Lowest energy at 4 flux quanta per cell in a rectangular lattice with plane group pg

A spinless charge in the infinite plane has H = (−i∇ − A)² + V, with

V = −0.05 C₁ − 0.05 C₂ + 0.05 C₃
C₁ = cos x
C₂ = sin x sin y
C₃ = sin 2y

The coordinates are the phases bᵢ·r of the cell's reciprocal basis, so ∇² = ∂x² + 0.75∂y², with energies in units of ħ²b₁²/2m. Reciprocal vectors G = (h, j) have integer entries, and |G|² = h² + 0.75j². Lengths are in units of 1/b₁. The field B = curl A is uniform, and B times the cell's area is 2π × 4. Bound the bottom E₀ of the spectrum.

Bounds are rounded outwards (lower ones down, upper ones up) unless marked ≈, and the factors exp(−X/2) and √(1 − exp(−X)) below are rounded up. Percentages come from the printed numbers.

The cell's area is 4π²/√0.75, so B ≈ 0.551328895, and without V the Landau levels are (2n + 1)B. Term by term V ≥ −(0.05×1 + 0.05×1 + 0.05×1) = −0.15, and subdividing the cell proves V ≥ v = −0.113. Hence E₀ ≥ B + v ≥ 0.4383. By the diamagnetic inequality, E₀ is also at least its value with no field, which plane waves put above −0.0021. To mix the two, let K = (−i∇ − A)² ≥ B and write H = 0.9K + (0.1K + V). The bracket is at least the bottom of −0.1∇² + V, which plane waves put above −0.0187. So E₀ ≥ 0.9B − 0.0187 ≥ 0.4774, better than either.

Let P project on the lowest Landau level. It turns a wave exp(iG·r) into exp(−X/2) times a unitary, with X = |G|²/2B. These are the waves of V and V²:

wave | G² | sum of coefficients' sizes ≤ | X | exp(−X/2) ≤
C₁ | 1 | 1 | 0.907 | 0.636
C₂ | 1.75 | 1 | 1.587 | 0.453
C₃ | 3 | 1 | 2.72 | 0.257
C₄ = sin x cos y | 1.75 | 1 | 1.587 | 0.453
C₅ = cos 2y | 3 | 1 | 2.72 | 0.257
C₆ = cos 2x | 4 | 1 | 3.628 | 0.164
C₇ = cos x sin 2y | 4 | 1 | 3.628 | 0.164
C₈ = sin 2x sin y | 4.75 | 1 | 4.308 | 0.117
C₉ = cos 2x cos 2y | 7 | 1 | 6.35 | 0.042
C₁₀ = sin x cos 3y | 7.75 | 1 | 7.03 | 0.030
C₁₁ = cos 4y | 12 | 1 | 10.9 | 0.005

So ‖PVP‖ ≤ 0.05×0.636 + 0.05×0.453 + 0.05×0.257 = 0.0673. Each wave leaks out of the level with amplitude √(1 − exp(−X)), so the squared coupling to higher levels is at most (0.05×0.773 + 0.05×0.892 + 0.05×0.967)² ≤ 0.01732. It's also at most ‖PV²P‖, and
V² = 0.003125 − 0.0025 C₄ − 0.000625 C₅ + 0.000625 C₆ − 0.005 C₇ + 0.0025 C₈ + 0.000625 C₉ + 0.0025 C₁₀ − 0.00125 C₁₁
makes that at most 0.003125 + 0.0025×0.453 + 0.000625×0.257 + 0.000625×0.164 + 0.005×0.164 + 0.0025×0.117 + 0.000625×0.042 + 0.0025×0.03 + 0.00125×0.005 ≤ 0.00575. The two blocks of H are at least B − 0.0673 ≥ 0.48402 and 3B + v ≥ 1.54098. The 2×2 matrix with that diagonal and squared coupling 0.00575 gives E₀ ≥ 0.4786, the best so far. From above, the level's Gaussian state damps each wave by exp(−X). Centred at (1/6, 2/3)π, where C₁ ≈ 0.87, C₂ ≈ 0.43 and C₃ ≈ −0.87, it gives E₀ ≤ 0.5266.

The unitaries for (1, 0) and (0, 1) commute up to exp(±2πi × 1/4), so they reduce to 4×4 clock and shift matrices, times phases exp(iθ₁) and exp(iθ₂). Now let P keep N levels. At each θ, Ritz's method gives an upper bound. Any E < (2N + 1)B + v is a lower one if no eigenvalue falls below it on subtracting [PV²P − (PVP)²]/[(2N + 1)B + v − E] (Schur). The best state's energy is stationary in θ, so a grid of half-spacing δ misses it by at most ½Σ|V(G)|(|h| + |j|)²δ² ≈ 0.225δ², an allowance that the lower bounds include.

N | (2N + 1)B + v | E₀ ≥ | E₀ ≤ | width/(B − E₀) | allowance for θ | time
1 | 1.54 | 0.5117 | 0.5137 | 5.2% | 4.8×10⁻⁵ | 0.2 s
2 | 2.64 | 0.51274 | 0.51360 | 2.2% | 5.3×10⁻⁶ | 0.3 s
4 | 4.85 | 0.51292 | 0.51306 | 0.36% | 5.3×10⁻⁶ | 0.4 s
8 | 9.26 | 0.5129400 | 0.5129468 | 0.018% | 5.3×10⁻⁶ | 0.6 s

So 0.5129400 ≤ E₀ ≤ 0.5129468, and the lattice lowers the energy by between 0.0383820 and 0.0383889. The lowest level's upper bound alone finds 98% of the proved 0.0383820. At other fields:

flux quanta | B | E₀ | B − E₀
0 | 0 | [−0.0021, −0.0020] | [0.0020, 0.0021]
2 | 0.27566 | [0.2494, 0.2497] | [0.0259, 0.0263]
4 | 0.551328895 | [0.5129400, 0.5129468] | [0.0383820, 0.0383889]
8 | 1.10266 | [1.0491, 1.0493] | [0.0533, 0.0536]